A particle in a floor plan of twelve rectangles

· A · · ·
B C D · ·
E F G H I
J K L · ·

The columns are 3, 2, 3, 2 and 3 wide, and the rows, from the top, 4, 1, 1 and 3 high. Bound the lowest eigenvalue λ of the continuum −∇² in the lettered region, with ψ = 0 on its walls. Where is the coarse lower bound's slack?

Bounds are rounded outwards (lower ones down, upper ones up). Gaps come from the printed bounds.

Enlarging the region lowers λ, so the enclosing 13×9 box gives λ ≥ π²(1/169 + 1/81) ≥ 0.1802. Rounding it into a disc of the same area 53 also lowers it (Faber–Krahn), so λ ≥ 2.4048²π/53 ≥ 0.3427. Along a wall-to-wall chord of length ℓ, the kinetic energy is at least π²/ℓ² per unit probability. Summed over the axis-parallel chords through a point, 1/ℓ² is 1/169 + 1/81 = 250/13689 in F; 1/81 + 1/64 = 145/5184 in C and K; 1/169 + 1/25 = 194/4225 in E and G; 1/64 + 1/25 = 89/1600 in B, D, J and L; 1/81 + 1/4 = 85/324 in A; 1/169 + 1 = 170/169 in H and I. So λ ≥ 250π²/13689 ≥ 0.1802.

The inscribed 8×5 rectangle BCDEFGJKL gives λ ≤ 89π²/1600 ≤ 0.5490. A better trial state mixes the normalized ground states of two rectangles, each extended by zero: u₁ on BCDEFGJKL (8×5, level 0.5490) and u₂ on ACFK (2×9, level 2.590). Where they overlap, (∫uᵢuⱼ, ∫∇uᵢ·∇uⱼ) is (0.424, 0.118) for u₁u₂. These are rounded to the safe side, and ψ = 50u₁ + 3u₂ has ∫ψ² ≥ 2636.2 and ∫|∇ψ|² ≤ 1431.21, so λ ≤ 0.5430.

Hersch's method gives each shared edge its own number p, and adds p∫ψ² over that edge to the energy on one side and −p∫ψ² on the other, which changes nothing in total. Each rectangle then separates into intervals with these Robin coefficients at their ends (∞ at walls), and λ is at least the lowest rectangle's level. The table gives each interval's two coefficients and its ground state, with rounded constants and coordinates measured within the rectangle, and adds up the exact levels, each rounded down.

rectangle | x ends: ground state | y ends: ground state | level ≥
A | (∞, ∞): sin(πx/2) | (−1.4, ∞): sinh(1.40(4−y)) | 2.467 − 1.960 = 0.507
B | (∞, −0.51): sinh(0.443x) | (−0.75, ∞): sin(0.845(1−y)) | −0.197 + 0.713 = 0.516
C | (0.51, 0.49): cos(0.653x − 0.66) | (−0.54, 1.4): sin(0.284(1−y) + 0.20) | 0.426 + 0.080 = 0.506
D | (−0.49, ∞): sinh(0.415(3−x)) | (−0.76, ∞): sin(0.828(1−y)) | −0.173 + 0.686 = 0.513
E | (∞, −0.22): sin(0.325x) | (−0.15, 0.75): cos(0.636y + 0.23) | 0.105 + 0.404 = 0.509
F | (0.22, 0.23): cos(0.457x − 0.45) | (−0.13, 0.54): cos(0.546y + 0.23) | 0.209 + 0.298 = 0.507
G | (−0.23, 3.05): sin(0.246(3−x) + 0.081) | (−0.12, 0.76): cos(0.671y + 0.18) | 0.060 + 0.449 = 0.509
H | (−3.05, 3.05): exp(−3.05x) | (∞, ∞): sin(πy) | −9.303 + 9.869 = 0.566
I | (−3.05, ∞): sinh(3.05(3−x)) | (∞, ∞): sin(πy) | −9.303 + 9.869 = 0.566
J | (∞, −0.17): sin(0.385x) | (∞, 0.15): sin(0.605y) | 0.148 + 0.365 = 0.513
K | (0.17, 0.15): cos(0.390x − 0.41) | (∞, 0.13): sin(0.595y) | 0.151 + 0.354 = 0.505
L | (−0.15, ∞): sin(0.405(3−x)) | (∞, 0.12): sin(0.590y) | 0.164 + 0.348 = 0.512

Hence λ ≥ 0.505, set by K. Subdividing tightens this. Each row below uses the optimal p on its grid for the lower bound, and Rayleigh–Ritz with piecewise biquadratic functions for the upper one. Graded parts grow as 1:3:5:… from both ends.

parts per side | numbers p | functions | lower | upper | gap/upper | time
1 | 15 | 31 | 0.509 | 0.528 | 3.6% | 8 ms
2 equal | 78 | 157 | 0.512 | 0.523 | 2.1% | 20 ms
4 equal | 348 | 697 | 0.5160 | 0.5212 | 1.0% | 40 ms
8 equal | 1464 | 2929 | 0.5183 | 0.5207 | 0.46% | 0.1 s
8 graded | 1464 | 2929 | 0.51942 | 0.52043 | 0.19% | 0.1 s
16 graded | 6000 | 12001 | 0.52008 | 0.52037 | 0.056% | 0.5 s

The certificate's 0.505 closes 91% of the gap between Faber–Krahn's 0.3427 and the upper bound 0.52037.

With undivided rectangles, the best p makes all 12 levels equal, and their Lagrange multipliers act as probabilities. On the best trial state the 12 inequalities have a total slack of 0.52037 − 0.509 ≈ 0.011. The shares, uncertified, are:

rectangle | multiplier | trial probability | slack
K | 30.2% | 31.2% | 0.4%
L | 16.9% | 17.1% | 1.1%
J | 16.2% | 16.7% | 0.2%
F | 13.8% | 13.6% | 2.6%
G | 7.3% | 7.1% | 8.8%
E | 6.8% | 6.8% | 0.7%
C | 5.1% | 4.2% | 63.7%
D | 1.6% | 1.5% | 7.2%
B | 1.5% | 1.4% | 6.5%
A | 0.6% | 0.4% | 8.3%
H | <0.1% | <0.1% | 0.5%
I | <0.1% | <0.1% | <0.1%